Certified correlations of the spin-(½, 1) XXZ chain with single-ion anisotropy

Each cell n ∈ ℤ has spins aₙ and bₙ of lengths ½ and 1 (ħ = 1), and

H = Σₙ [aˣₙbˣₙ + aʸₙbʸₙ + bˣₙaˣₙ₊₁ + bʸₙaʸₙ₊₁ + 3 (aᶻₙbᶻₙ + bᶻₙaᶻₙ₊₁) − 0.25 (bᶻₙ)²].

Bound the mean of O = aᶻₙbᶻₙ, averaged over n, in every ground state, and then other correlations.

Bounds, including those on probabilities, are rounded outwards (lower ones down, upper ones up). Widths and probabilities come from the printed bounds.

The spectrum of O runs from −0.5 to 0.5. A matrix-product state of bond dimension χ = 16 has energy at most U = −3.409236 per cell. A ground state of H is a trial state for H + tΣₙO, so if that operator's energy is at least L(t), then t⟨O⟩ ≥ L(t) − U.

For t = 0.5, that operator is the sum of the translates of

K = 0.25 (aˣ₁bˣ₁ + aʸ₁bʸ₁) + 0.75 (aˣ₂bˣ₂ + aʸ₂bʸ₂) + 0.75 (bˣ₁aˣ₂ + bʸ₁aʸ₂) + 0.25 (bˣ₂aˣ₃ + bʸ₂aʸ₃) + 3.5 aᶻ₂bᶻ₂ + 3 bᶻ₁aᶻ₂ − 0.25 (bᶻ₁)².

The sectors of K begin at −3.649 for total Sᶻ = ±½, −3.631 for ±3/2, −3.610 for ±5/2 and 3 for ±7/2. So ⟨O⟩ ≥ (−3.649 + 3.409236)/0.5 ≥ −0.480.

For t = −0.5, take

K = 0.25 (aˣ₁bˣ₁ + aʸ₁bʸ₁) + 0.75 (aˣ₂bˣ₂ + aʸ₂bʸ₂) + 0.75 (bˣ₁aˣ₂ + bʸ₁aʸ₂) + 0.25 (bˣ₂aˣ₃ + bʸ₂aʸ₃) + 2.5 aᶻ₂bᶻ₂ + 3 bᶻ₁aᶻ₂ − 0.25 (bᶻ₂)².

The sectors of K begin at −3.1751 for total Sᶻ = ±½, −3.154 for ±3/2, −3.129 for ±5/2 and 2.5 for ±7/2. So ⟨O⟩ ≤ (−3.176 + 3.409236)/(−0.5) ≤ −0.466.

Averaged over translations, any state's density matrix on the consecutive sites a₁, b₁, a₂, b₂, a₃, b₃, a₄ (written a₁…a₄) has equal marginals on its first and last five spins. Minimizing the energy over all such matrices, at round values of t picked with hindsight from the optimization below, gives:

t | L(t) | ⟨O⟩
−0.1 | −3.361811 | ≤ −0.47425
−0.05 | −3.385513 | ≤ −0.47446
−0.02 | −3.3997466 | ≤ −0.47447
0.02 | −3.4187387 | ≥ −0.47514
0.05 | −3.432993 | ≥ −0.47514
0.1 | −3.456769 | ≥ −0.47533

With t optimized for each side (in places only coarsely), and shown rounded, the interval closes as follows. Each row rests on separate certificates, which are not printed. Widths are fractions of the operator's spectral range.

best cluster tried of each length, by L(0) | L(0) | best t found (lower, upper) | ⟨O⟩ | width | time
b₁a₂b₂ | −3.457 | 6.2, −2.17 | −0.492 to −0.433 | 5.9% | 0.1 s
a₁…b₂ | −3.4141 | 1.16, −0.76 | −0.482 to −0.460 | 2.2% | 0.1 s
a₁…a₃ | −3.40952 | 0.25, −0.22 | −0.4770 to −0.4721 | 0.49% | 0.3 s
a₁…b₃ | −3.40935 | 0.15, −0.14 | −0.4762 to −0.4732 | 0.30% | 0.7 s
a₁…a₄ | −3.409241 | 0.0428, −0.0428 | −0.47512 to −0.47448 | 0.064% | 8 s

Without any U, a₁…a₄ allows −0.5 to 0.5; with U = −3.24999 (χ = 1), −0.5 to −0.385; with U = −3.40892 (χ = 2), −0.4773 to −0.4722.

The same method bounds other means. The last two columns, from the density matrix that gives L(0) and from the trial state, are uncertified.

operator | spectral range | proved on a₁…a₄ | width | at L(0) | trial state
aˣₙbˣₙ + aʸₙbʸₙ | 1.414 | −0.1596 to −0.1571 | 0.18% | −0.1583 | −0.1583
aᶻₙbᶻₙ | 1 | −0.47512 to −0.47448 | 0.064% | −0.47480 | −0.47481
(bᶻₙ)² | 1 | 0.97488 to 0.97543 | 0.055% | 0.97516 | 0.97516
aᶻₙaᶻₙ₊₁ | 0.5 | 0.22498 to 0.22552 | 0.11% | 0.22525 | 0.22525
aˣₙaˣₙ₊₁ + aʸₙaʸₙ₊₁ | 1 | 0.01225 to 0.01262 | 0.037% | 0.01244 | 0.01241
bᶻₙbᶻₙ₊₁ | 2 | 0.9479 to 0.9492 | 0.065% | 0.9485 | 0.9485
bˣₙbˣₙ₊₁ + bʸₙbʸₙ₊₁ | 2.828 | 0.02614 to 0.02693 | 0.028% | 0.02653 | 0.02647
aᶻₙbᶻₙ₊₁ | 1 | −0.46207 to −0.46122 | 0.085% | −0.46165 | −0.46165
aˣₙbˣₙ₊₁ + aʸₙbʸₙ₊₁ | 1.414 | −0.0056 to −0.0035 | 0.15% | −0.0046 | −0.0044

These averages over n have consequences. The spin bₙ has z component 0 with mean probability 2.4 to 2.6%.